Ground-state conditions on ⟨ZZ⟩ for the transverse-field Ising antiferromagnet on the diamond-decorated diamond lattice, J = (1, 1), h = 2.5

Spins 1/2 with Pauli matrices X, Y, Z sit on the infinite diamond lattice with every bond replaced by a bonded pair of sites, each joined to both its ends. Its 3D cell has ten sites (A1, A2, B1 to B8), and B1(0,−1,0) is B1 shifted by (0,−1,0) cells. Each cell's 20 bonds form two symmetry classes:
class 1, J₁ = 1: A1–B1, A1–B2, A1–B3, A1–B4, A1–B5, A1–B6, A1–B7, A1–B8, A2–B1(0,−1,0), A2–B2, A2–B3(−1,0,0), A2–B4, A2–B5(0,−1,0), A2–B6(−1,0,0), A2–B7(0,0,1), A2–B8(0,0,1) (making a connected net)
class 2, J₂ = 1: B1–B5, B2–B4, B3–B6, B7–B8 (making dimers)
H = Σ J ZᵢZⱼ − h Σ Xᵢ counts each bond once, with h = 2.5. Bound z₂, the mean of ⟨ZZ⟩ over the class-2 bonds, from both sides, for every periodic state that has the least energy per site, e.

Bounds and ranges are rounded outwards (lower ends down, upper ends up). Widths and percentages come from the printed numbers.

Let z₁, z₂ be the means of ⟨ZZ⟩ over each class and x(A), x(B) those of ⟨X⟩ over each letter's sites. Then e = 1.6 z₁ + 0.4 z₂ − 0.5 x(A) − 2x(B). A ground state is stationary, ⟨[H, O]⟩ = 0 for any local O. It is also stable, ⟨P†[H, P]⟩ ≥ 0, as no local operator P can lower its energy (Bratteli–Kishimoto–Robinson). Both conditions are linear in the state, so they survive averaging over symmetries.

Call B1 site 0 and its neighbours A1, A2(0,1,0), B5 sites 1 to 3. Then
  [H, Z₀]/2i = 2.5 Y₀
  [H, Y₀]/2i = −2.5 Z₀ − X₀Z₁ − X₀Z₂ − X₀Z₃
For P = aZ₀ + ibY₀, stability reads a²(2.5 x(B)) + 2ab(2.5) + b²(2.5 x(B) − 2z₁ − z₂) ≥ 0 for all real a and b. So x(B) > 0 and, since |⟨ZZ⟩| ≤ 1, the determinant gives 2.5 x(B)² + 3x(B) ≥ 2.5. That alone proves x(B) ≥ 0.566.
Stationarity of Y₀Z₁, with equivalent strings merged, is
  −x(B) + 2.5 ⟨Y₀Y₁⟩ − 2.5 z₁ − ⟨X₀Z₁Z₂⟩ − ⟨X₀Z₁Z₃⟩ = 0.

Any state bounds e from above. These repeat a unit along the given cell vectors, perhaps with commuting or disjoint gates on top, so that interval arithmetic can evaluate them on the infinite lattice.
optimized unit | repeated by | e ≤
ten unentangled spins | (1,0,0) (0,1,0) (0,0,1) | −2.5821
ten spins with 20 commuting gates exp(−iθSᶻSᶻ), one a bond, in local axes | (1,0,0) (0,1,0) (0,0,1) | −2.6532
one 11-site and one 9-site cluster | (1,0,0) (1,−1,1) (0,1,1) | −2.6341
one 10-site cluster joined by two 4-site gates | (1,0,0) (0,1,0) (0,0,1) | −2.6574

The matrix ⟨P†Q⟩ over any list of operators is positive semidefinite in every state. A ground state averaged over symmetries keeps its energy, so entries can be equated under translations and 96 point operations, and many vanish or coincide by spin symmetries and time reversal. Optimizing over the remaining entries, or moments, is a semidefinite program, whose dual certificate is verified in interval arithmetic. Lists are centred on A1 and B1, with 1 included, and reach is the sum of an operator's sites' distances from the centre, in bonds. This positivity uses X, Y, Z to reach 2 (39+48); H's own bond strings to reach 4 (20+23); other Pauli strings on bonds to reach 2 (96+40); products of spins two steps apart to reach 3 (252+225). Stability uses X, Y, Z to reach 3 (111+66); bond strings to reach 1 (72+27). The equations come from those short products O of two listed operators whose commutator needs no new moment. Each row minimizes and maximizes z₂, and also e where no trial energy is assumed.
row | constraints | moments | equations | z₂ | width, of the possible 2 | e | seconds for z₂
1 | positivity, and e at most the unentangled state's | 506 | 0 | −0.383 to 0.354 | 37% | ≥ −2.6846 | 6
2 | positivity, and e at most the best trial state's | 506 | 0 | −0.219 to 0.167 | 19% | ≥ −2.6846 | 5
3 | positivity and stationarity, with no trial state | 506 | 21 | −1.000 to 0.954 | 98% | −2.6841 to 2.8845 | 3
4 | row 3, and stability for P on one site | 506 | 21 | −0.150 to 0.103 | 13% | −2.6841 to −2.5114 | 4
5 | row 3, and stability for sums of one-site operators | 604 | 44 | −0.091 to 0.047 | 6.9% | −2.6806 to −2.6133 | 6
6 | row 5, with bond strings in those sums | 855 | 99 | −0.091 to 0.047* | 6.9% | −2.6806 to −2.6370* | 24
7 | row 6 without stationarity | 855 | 0 | −0.419 to 0.315* | 37% | −2.6846 to −2.5937* | 22
8 | row 6, and e at most the best trial state's | 855 | 99 | −0.091 to 0.047* | 6.9% | ≥ −2.6806 | 20
9 | row 8 with longer lists | 3527 | 417 | −0.091 to 0.047* | 6.9% | ≥ −2.6806 | 70

A * marks a valid bound from a solve that stopped short. A row inherits any bound of a row whose constraints it includes, where that is tighter than its own solve gave. Row 9 takes X, Y, Z to reach 4 (147+174); H's own bond strings to reach 7 (80+71); other Pauli strings on bonds to reach 4 (160+184) for positivity and X, Y, Z to reach 4 (147+174); bond strings to reach 3 (180+153) for stability. With no wavefunction at all, the conditions prove e ≤ −2.6370, which beats the unentangled state but not the best one.

The rows' certificates aren't printed. Row 5 gives the best lower bound on e, and a trial state the best upper one. So −2.6806 ≤ e ≤ −2.6574, which is 0.0753 to 0.0985 below the unentangled state's −2.5821. Diagonalizing 10 sites with periods (1,0,0) (0,1,0) (0,0,1) gives an uncertified −2.6984, which the lower bound rules out for the infinite lattice.
The result is −0.091 ≤ z₂ ≤ 0.047, from row 5. The unentangled state has 0.184, which is ruled out, and the best trial state has −0.065. Row 8 also bounds other symmetry-averaged means:
mean | proved range
z₁ | −0.334 to −0.077 (valid, but the solve stopped short)
x(A) | 0.680 to 0.964 (valid, but the solve stopped short)
x(B) | ≥ 0.860 (valid, but the solve stopped short)
ZZ on A1–A2 (2 steps apart) | −0.067 to 0.399 (valid, but the solve stopped short)
ZZ on A1–B1(0,−1,0) (3 steps apart) | −0.221 to 0.089 (valid, but the solve stopped short)
ZZ on A1–A1(1,0,0) (4 steps apart) | −0.189 to 0.484 (valid, but the solve stopped short)